Combining N-representability conditions on a budget: 7 electrons in 7 orbitals of the radical cation of ethynol with its C2–O bond stretched to 2.05 Å

C₂H₂O⁺, the radical cation of ethynol (SMILES C#CO, with its heavy atoms numbered from the left), with its C2–O bond stretched from 1.22 to 2.05 Å. It lies in the xy plane. Bond lengths in Å: C1–C2 1.24. We keep 7 electrons in 7 atom-centred combinations of ROHF/def2-SVP orbitals of the doublet, and freeze the other 14. They are 1 = sp(C2→O), 2 = p(O→C2), 3 = pz(O), 4 = px(C1), 5 = p(C2), 6 = pz(C1), 7 = pz(C2).

H = Σ h_pq E_pq + ½ Σ (pq|rs)(E_pq E_rs − δ_qr E_ps), where E_pq = a_p†a_q + b_p†b_q, and a and b annihilate up and down electrons. Our bounds are for this finite model, defined by these rounded integrals, with h_pq = h_qp, (pq|rs) = (qp|rs) = (rs|pq) and all others zero. All energies are in millihartree.
h11 = −3144, h22 = −3170, h33 = −3068, h44 = −2314, h55 = −2853, h66 = −2318, h77 = −2856, h12 = −75, h14 = −2, h15 = 16, h24 = 2, h25 = 4, h36 = 2, h37 = −11, h45 = −147, h67 = −151
(11|11) = 709, (11|22) = 345, (11|33) = 307, (11|44) = 295, (11|55) = 581, (11|66) = 296, (11|77) = 582, (22|22) = 822, (22|33) = 731, (22|44) = 166, (22|55) = 266, (22|66) = 166, (22|77) = 265, (33|33) = 809, (33|44) = 157, (33|55) = 243, (33|66) = 157, (33|77) = 244, (44|44) = 636, (44|55) = 355, (44|66) = 572, (44|77) = 346, (55|55) = 645, (55|66) = 347, (55|77) = 579, (66|66) = 640, (66|77) = 357, (77|77) = 648
(12|12) = 7, (13|13) = 1, (14|14) = 4, (15|15) = 75, (16|16) = 4, (17|17) = 76, (23|23) = 43, (25|25) = 1, (27|27) = 1, (37|37) = 1, (45|45) = 6, (46|46) = 33, (47|47) = 1, (56|56) = 1, (57|57) = 34, (67|67) = 7
(11|12) = 1, (11|14) = −1, (11|25) = −1, (11|36) = −1, (11|45) = −16, (11|67) = −16, (22|12) = −26, (22|15) = −4, (22|25) = 1, (22|36) = 3, (22|37) = −4, (22|45) = −6, (22|67) = −5, (33|12) = −25, (33|14) = 1, (33|15) = −6, (33|36) = 4, (33|37) = −6, (33|45) = −5, (33|67) = −4, (44|12) = −3, (44|25) = −1, (44|37) = −3, (44|45) = −5, (44|67) = −3, (55|12) = −5, (55|14) = 1, (55|15) = −6, (55|25) = −2, (55|36) = −1, (55|37) = −4, (55|45) = −4, (55|67) = −3, (66|12) = −3, (66|25) = −1, (66|36) = 1, (66|37) = −3, (66|45) = −4, (66|67) = −3, (77|12) = −5, (77|15) = −3, (77|25) = −1, (77|36) = −1, (77|37) = −5, (77|45) = −4, (77|67) = −3
(12|15) = 1, (12|37) = 1, (13|17) = 3, (13|23) = −2, (13|27) = 1, (14|15) = −11, (15|24) = 1, (15|25) = 1, (15|45) = 1, (16|17) = −11, (16|23) = −1, (17|23) = 5, (17|26) = 1, (17|27) = 1, (17|56) = 1, (17|57) = −2, (23|27) = 1, (45|67) = 4, (46|57) = 5, (47|56) = 1

What is the best lower bound on the energy E of the lowest doublet that we can find, if the conditions that we add to P, Q and G may cost 4000 in all? The variational 2-RDM (two-electron reduced density matrix) lower bound, or bootstrap, is a semidefinite program. Its unknowns are the one- and two-body moments (expectation values), and it minimizes ⟨H⟩ under conditions that the true state meets. The moments that it finds, the minimizer, need not be those of any state. They can be taken real, and averaged over spin rotations and the changes of orbitals' signs that leave H unchanged. For an open shell, averaging over rotations makes the program smaller but the bound weaker. We start with the sum rules ⟨N⟩ = 7, ⟨E_pq N⟩ = 7⟨E_pq⟩ and ⟨S²⟩ = ¾, and with ⟨O†O⟩ ≥ 0 for every O that removes two electrons (the P condition), adds two (Q) or moves one (G).

For orbital 1, say, α1 = a1†a1, β1 = b1†b1, α1′ = 1 − α1, n1 = E11, m1 = 2 − n1, q1 = n1 − 1, S1 is its spin, and z1 and s1 project on zero and single occupation. A configuration lists the number of electrons in each orbital. The upper bound comes from a truncated configuration-interaction (CI) trial state, here CI with a fixed number of electrons in each group of orbitals (2 in {1,2}, 2 in {3}, 2 in {4,5}, 1 in {6,7}), at −13263.313. Its main configurations, with their weights rounded down, are 1121101 25.0%, 1121110 22.3%, 1122001 9.6%, 1120210 8.7%, 2021110 7.9%, 2021101 5.9%. We build several such states with the help of full CI, which is affordable here, and pick one with a small error. Full CI also guides the search, by showing how much is left to gain. Numbers are computed in floating point unless they are called proved. Proved bounds are rounded outwards. Unproved energies and gains can be off by 1 in their last digit, as we round them so that they add up. Working uses the printed numbers, an expectation value given without working uses the unrounded moments, and a 0 may be a small number rounded.

P, Q and G give −13321.016, which leaves a gap of 57.703. We show a few of the moments, rounded, in units of 10⁻³. We mostly pick ones that differ a lot from the trial state's, or that a test below depends on.
moment | meaning | trial state | minimizer
m3 | holes in pz(O) | 0 | 468
q1 | excess electrons in sp(C2→O) | 165 | 84
z3 | pz(O) empty | 0 | 4
q2m3 | excess electrons in p(O→C2) times holes in pz(O) | 0 | 249
q6q7 | excess electrons in pz(C1) times excess electrons in pz(C2) | 0 | −155
S6·S7 | spin correlation of pz(C1) and pz(C2) | 0 | −242
E76 | an electron from pz(C1) to pz(C2) | 477 | 658
Against the trial state, the minimizer changes the terms of H that move no electrons by −54.25. Among the others, it saves most on moving an electron from pz(C1) to pz(C2) (−65.18).

Erdahl's T1 condition is ⟨O†O + OO†⟩ ≥ 0 for any sum O of products of three annihilators. The three-body terms cancel. T2 is like T1, but for products of a creator followed by two annihilators. The negative eigenvalues of the whole T1 matrix, over spin orbitals, add up to −909 in those units, with most weight on products of the orbitals 125 (7%), 124 (6%), 367 (5%) and 123 (5%). Those of T2 add up to −2430, led by 2†12 (5%), 1†12 (3%), 1†23 (2%) and 7†12 (2%).

To find the numbered tests, we scan thousands of simple inequalities at the minimizer, and pick a few that it breaks, favouring short ones with a large estimated gain.

(1) X = m3 − q1 − q2, or 4 less the electrons in sp(C2→O), p(O→C2) and pz(O), takes integer values, so X² ≥ X.
⟨X⟩ = ⟨m3 − q1 − q2⟩ = 468 − 84 − 103 = 281
⟨X²⟩ = ⟨2 + m3 − s1 − s2 + 2 z3 + 2 q1q2 − 2 q1m3 − 2 q2m3⟩ = 2000 + 468 − 777 − 664 + 2(4) + 2(−181) − 2(9) − 2(249) = 157
⟨½X(X − 1)⟩ = ½(157) − ½(281) = −62, which is impossible. The trial state gives 0.

(2) X = m3 − q2, or 3 less the electrons in p(O→C2) and pz(O), takes integer values, so X² ≥ X.
⟨X⟩ = ⟨m3 − q2⟩ = 468 − 103 = 365
⟨X²⟩ = ⟨1 + m3 − s2 + 2 z3 − 2 q2m3⟩ = 1000 + 468 − 664 + 2(4) − 2(249) = 314
⟨½X(X − 1)⟩ = ½(314) − ½(365) = −25.5, which is impossible. The trial state gives 54.

(3) X = −q6 − q7, or 2 less the electrons in pz(C1) and pz(C2), takes integer values, so X² ≥ X.
⟨X⟩ = ⟨−q6 − q7⟩ = −(−287) − (−220) = 507
⟨X²⟩ = ⟨2 − s6 − s7 + 2 q6q7⟩ = 2000 − 611 − 615 + 2(−155) = 464
⟨½X(X − 1)⟩ = ½(464) − ½(507) = −21.5, which is impossible. The trial state gives 0.

(4) X = β1 + β2 − α3′ − β3′ takes integer values, so X(X − 1) ≥ 0.
⟨½X(X − 1)⟩ = ⟨α3′ + β3′ + β1β2 − β1α3′ − β1β3′ − β2α3′ − β2β3′ + α3′β3′⟩ = 234 + 234 + 95 − 111 − 127 − 196 − 162 + 4 = −29, which is impossible. The trial state gives 6.8.

Three sets in braces give the orbitals for each of O's three factors. We can ask that a few orbitals have a positive reduced density matrix, with only the electron numbers and spins that the other orbitals can complete. Its higher moments are new unknowns, shared with any other condition on those orbitals. Three-positivity is ⟨O†O⟩ ≥ 0 for every O with terms of degree one and three, with the three-body moments as new unknowns.
A condition's cost is its number of Lagrange multipliers: one for an equation or inequality, and r(r + 1)/2 for each spin block with r rows, which makes 3724 for P, Q and G. Its least eigenvalue is that of its matrix at the current minimizer, in the moments' units, with a row for each distinct product of operators. Its gain is the rise in the bound when we add it and solve again. A density matrix has a row for each allowed state. Higher moments are chosen to make the least eigenvalue as large as possible, even where kept conditions share them.
These are the candidates, each tried on its own. Some come from the tests. The others are of types drawn at random, with any orbitals picked from many choices for a large estimated gain, at this minimizer or at the one with another candidate added.
condition | cost | least eigenvalue | gain
(a) density matrix of {6,7} | 15 | −4.8 | 0.585
(b) (2) for every choice of orbitals | 21 | – | 1.361
(c) T2 on {1,2}†{1,2}{3,6,7} | 378 | −25 | 1.169
(d) T1 on {1,6}{2,3,7}{1,2,3,6,7} | 510 | −32 | 2.267
(e) density matrix of {1,4,5,6} | 943 | −0.32 | 7.144
(f) three-positivity on {1,2,3} | 1094 | −14 | 14.249
(g) T1 on {4,5,7}{1,5,6,7}{1,2,4,6,7} | 1901 | −24 | 7.246
(h) T2 on {1,2,4,5}†{4,5}{1,4,5,6,7} | 2486 | −18 | 0.762

Do the gains add? We try some pairs.
conditions | cost | sum of their gains | gain together
(a) and (d) | 525 | 2.852 | 2.267
(a) and (g) | 1916 | 7.831 | 7.246
(b) and (g) | 1922 | 8.607 | 7.926
(b) and (h) | 2507 | 2.123 | 2.203
(c) and (d) | 888 | 3.436 | 3.071
(c) and (e) | 1321 | 8.313 | 8.579
(c) and (f) | 1472 | 15.418 | 14.375
(d) and (f) | 1604 | 16.516 | 16.109
(d) and (h) | 2996 | 3.029 | 3.324
(e) and (f) | 2037 | 21.393 | 21.087
(e) and (h) | 3429 | 7.906 | 7.470
(f) and (h) | 3580 | 15.011 | 15.088
Of these pairs, (c) and (f) overlap most, by 1.043. (d) and (h) help each other most, by 0.295.

These are all the combinations that fit the budget and leave no room for another candidate.
conditions | cost | sum of their gains | gain together
(a), (b), (c), (d), (e) and (f) | 2961 | 26.775 | 22.482
(a), (b), (c), (d), (e) and (g) | 3768 | 19.772 | 14.139
(a), (b), (c), (d), (f) and (g) | 3919 | 26.877 | 19.373
(a), (b), (c), (d) and (h) | 3410 | 6.144 | 4.962
(a), (b), (c), (e) and (h) | 3843 | 11.021 | 9.940
(a), (b), (c), (f) and (h) | 3994 | 18.126 | 15.865
(a), (b), (d), (e) and (h) | 3975 | 12.119 | 10.261
(a), (b), (e), (f) and (g) | 3974 | 30.585 | 23.404
We keep (a), (b), (e), (f) and (g). Adding up the separate gains would have made the same choice.

The gap is now 34.299. What is still wrong with the minimizer?
moment | meaning | trial state | minimizer
m3 | holes in pz(O) | 0 | 227
q6q7 | excess electrons in pz(C1) times excess electrons in pz(C2) | 0 | −115
S6·S7 | spin correlation of pz(C1) and pz(C2) | 0 | −181
E73 | an electron from pz(O) to pz(C2) | 0 | 307
E76 | an electron from pz(C1) to pz(C2) | 477 | 616
Against the trial state, the minimizer changes the terms of H that move no electrons by −12.36. Among the others, it saves most on moving an electron from pz(C1) to pz(C2) (−50.31), then an electron from pz(O) to pz(C2) (−21.01).

The negative eigenvalues of T1 add up to −396, led by 367 (8%), 127 (6%), 126 (5%) and 136 (4%). Those of T2 add up to −1557, led by 2†12 (3%), 1†12 (2%), 7†67 (2%) and 6†67 (2%).

(5) X = α6 + α7 − α3′ takes integer values, so X(X − 1) ≥ 0.
⟨½X(X − 1)⟩ = ⟨α3′ − α3′α6 − α3′α7 + α6α7⟩ = 114 − 38 − 85 + 4 = −5, which is impossible. The trial state gives 0.

T2′ extends T2 by letting each of its two squares add its own single annihilators, on any of the same orbitals, to O.
Leaving out each addition in turn would lose 0.000, 0.000, 5.025, 11.378 and 2.181. So (2) for every choice of orbitals, for one, could now be dropped. For comparison, P, Q and G would leave 45.395 with all of T1 at a cost of 6958, or 30.971 with all of T2′ at a cost of 74781.

For the member of the multiplet with Sz = S, which S₊ annihilates, instead of the average over rotations, P, Q and G alone would cost 10675 and leave an energy gap of 50.194.

For the conditions that we kept, the Lagrange multipliers write H as a constant plus terms with nonnegative expectation values (a sum-of-squares certificate, too long to print). Rounding them and the trial state, checking in exact arithmetic and rounding the result outwards proves −13297.613 ≤ E ≤ −13263.313.
Evaluating the certificate in the trial state shows where the remaining gap is, rounded so as to add up: 3.724 in P, 3.028 in Q, 19.939 in G, 1.215 in the density matrix of {1,4,5,6}, 3.786 in three-positivity on {1,2,3} and 2.607 in T1 on {4,5,7}{1,5,6,7}{1,2,4,6,7}. The other conditions have under 0.001 each. Full CI gives −13275.758, so 12.445 of the gap is the trial state's own error.